²⁴F in Elliott's model with Majorana exchange, spin–orbit coupling and pairing: Casimir bounds

²⁴F is modelled as one proton and seven neutrons in the sd shell, a finite basis of six oscillator orbitals, outside ¹⁶O. In MeV,
H = −0.05 Q·Q − 0.2 M − Σl·s − 0.2 P,
where Q = Σ √(16π/5) r²Y₂ is Elliott's quadrupole operator within the shell (oscillator length 1), M sums the exchange of positions over all pairs, Σl·s is the spin–orbit coupling, and P is isovector pairing, which has the eigenvalue 6 on one fully coherent L = S = 0 pair. Bound the ground-state energy E.

After allowing for any numerical error, bounds are rounded outwards (lower ones down, upper ones up). Gaps come from the printed numbers.

E is at least the sum of the terms' separate minima, which group theory bounds. Q·Q = 4C − 3L(L + 1) ≤ 4C, with the SU(3) Casimir C = λ² + μ² + λμ + 3λ + 3μ. The orbital symmetry is a Young diagram of 8 boxes, with at most four columns (for the four spin–isospin states), the first two holding at least 7. Its greatest C comes from giving its rows to orbitals (n_z, n_x, n_y) in an extreme order, with λ = Σ(n_z − n_x) and μ = Σ(n_x − n_y). For [3 2 2 1],
3·(2,0,0) + 2·(1,1,0) + 2·(1,0,1) + (0,2,0) = (10, 4, 2), so (λ, μ) = (6, 2) and C = 76.
Another order gives 3·(2,0,0) + 2·(1,1,0) + 2·(0,2,0) + (1,0,1) = (9, 6, 1), so (λ, μ) = (3, 5) and C = 73.
M is fixed by the diagram, as pairs in a row minus pairs in a column: 5 − 9 = −4.
The six diagrams are:
diagram | quanta | (λ, μ) | C | M | −0.2 C − 0.2 M
[3 2 2 1] | (10, 4, 2) | (6, 2) | 76 | −4 | −14.4
[3 2 1 1 1] | 3·(2,0,0) + 2·(1,1,0) + (1,0,1) + (0,2,0) + (0,1,1) = (9, 5, 2) | (4, 3) | 58 | −7 | −10.2
[2 2 2 2] | 2·(2,0,0) + 2·(1,1,0) + 2·(1,0,1) + 2·(0,2,0) = (8, 6, 2) | (2, 4) | 46 | −8 | −7.6
[2 2 2 1 1] | 2·(2,0,0) + 2·(1,1,0) + 2·(0,2,0) + (1,0,1) + (0,1,1) = (7, 7, 2) | (0, 5) | 40 | −10 | −6
[3 1 1 1 1 1] | 3·(2,0,0) + (1,1,0) + (1,0,1) + (0,2,0) + (0,1,1) + (0,0,2) = (8, 4, 4) | (4, 0) | 28 | −12 | −3.2
[2 2 1 1 1 1] | 2·(2,0,0) + 2·(1,1,0) + (1,0,1) + (0,2,0) + (0,1,1) + (0,0,2) = (7, 5, 4) | (2, 1) | 16 | −14 | −0.4

Next, l·s is 1 in d5/2, 0 in s1/2 and −3/2 in d3/2. Filling in that order with protons and with neutrons, Σl·s ≤ [1·1] + [6·1 + 1·0] = 7. The SO(5) quasi-spin Casimir gives P = (8 − v)(22 − v)/8 + [t(t + 1) − T(T + 1)]/2, when v nucleons of isospin t are unpaired. For T ≥ 3, its greatest values are 12 at (v, t, T) = (0, 0, 4), 10 at (2, 1, 3), 9 at (2, 0, 3), 6 at (2, 1, 4) and 6 at (4, 2, 3). Together, E ≥ −14.4 − 1·7 − 0.2·12 = −23.8 MeV.

The density-matrix conditions DQG (⟨O†O⟩ ≥ 0 for O quadratic in the nucleon operators) and T1, T2 (⟨O†O + OO†⟩ ≥ 0 for cubic O), averaged over isospin with ⟨T²⟩ ≥ 12, treat the terms together. The caps Q·Q ≤ 304, M ≤ −4, Σl·s ≤ 7 and P ≤ 12 can be added to them. Gaps to the best upper bound are shares of the quadrupole energy's cap, 15.2 MeV, and the relaxations' means are uncertified.
method | bound | gap | ⟨Q·Q⟩ | ⟨M⟩ | ⟨Σl·s⟩ | ⟨P⟩ | time
separate minima | ≥ −23.80 | 50% | – | – | – | – | –
DQG | ≥ −28.80 | 83% | 511.74 | −0.002 | 0.01 | 15.99 | 50 ms
DQG, caps | ≥ −22.30 | 40% | 304.00 | −4.00 | 5.67 | 11.12 | 70 ms
DQG, T1, T2 | ≥ −23.34 | 47% | 392.50 | −1.54 | 1.84 | 10.88 | 0.7 s
DQG, T1, T2, caps | ≥ −21.02 | 32% | 304.00 | −4.00 | 4.56 | 10.30 | 0.8 s
Hartree–Fock | ≤ −14.35 | – | 237.24 | −4.25 | 2.65 | 3.49 | 0.4 s
diagonalization | ≤ −16.23 | – | 269.68 | −4.16 | 2.60 | 4.91 | 70 ms

The DQG optimum exceeds Q·Q's cap by 207.74, M's cap by 3.998 and P's cap by 3.99. Adding one cap alone raises its bound to −22.77 for Q·Q, −25.05 for M and −28.01 for P, and the other changes nothing to these digits. With T1 and T2, the optimum exceeds Q·Q's cap by 88.5 and M's cap by 2.46. Bounding only the mean of T² admits states of lower isospin, for which these caps needn't hold. In the best trial state, the terms fall short of their caps by 0.05·(304 − 269.68) ≈ 1.72 MeV (Q·Q), 0.2·(−4 − (−4.16)) ≈ 0.03 MeV (M), 1·(7 − 2.60) ≈ 4.40 MeV (Σl·s) and 0.2·(12 − 4.91) ≈ 1.42 MeV (P). In all, −21.02 ≤ E ≤ −16.23 MeV, with the lower bound from the row for DQG, T1, T2 and caps, whose own certificate isn't printed. Since no other term can pass its cap, the ground state has ⟨Q·Q⟩ ≥ (16.23 − 0.2·(−4) − 1·7 − 0.2·12)/0.05 ≥ 152.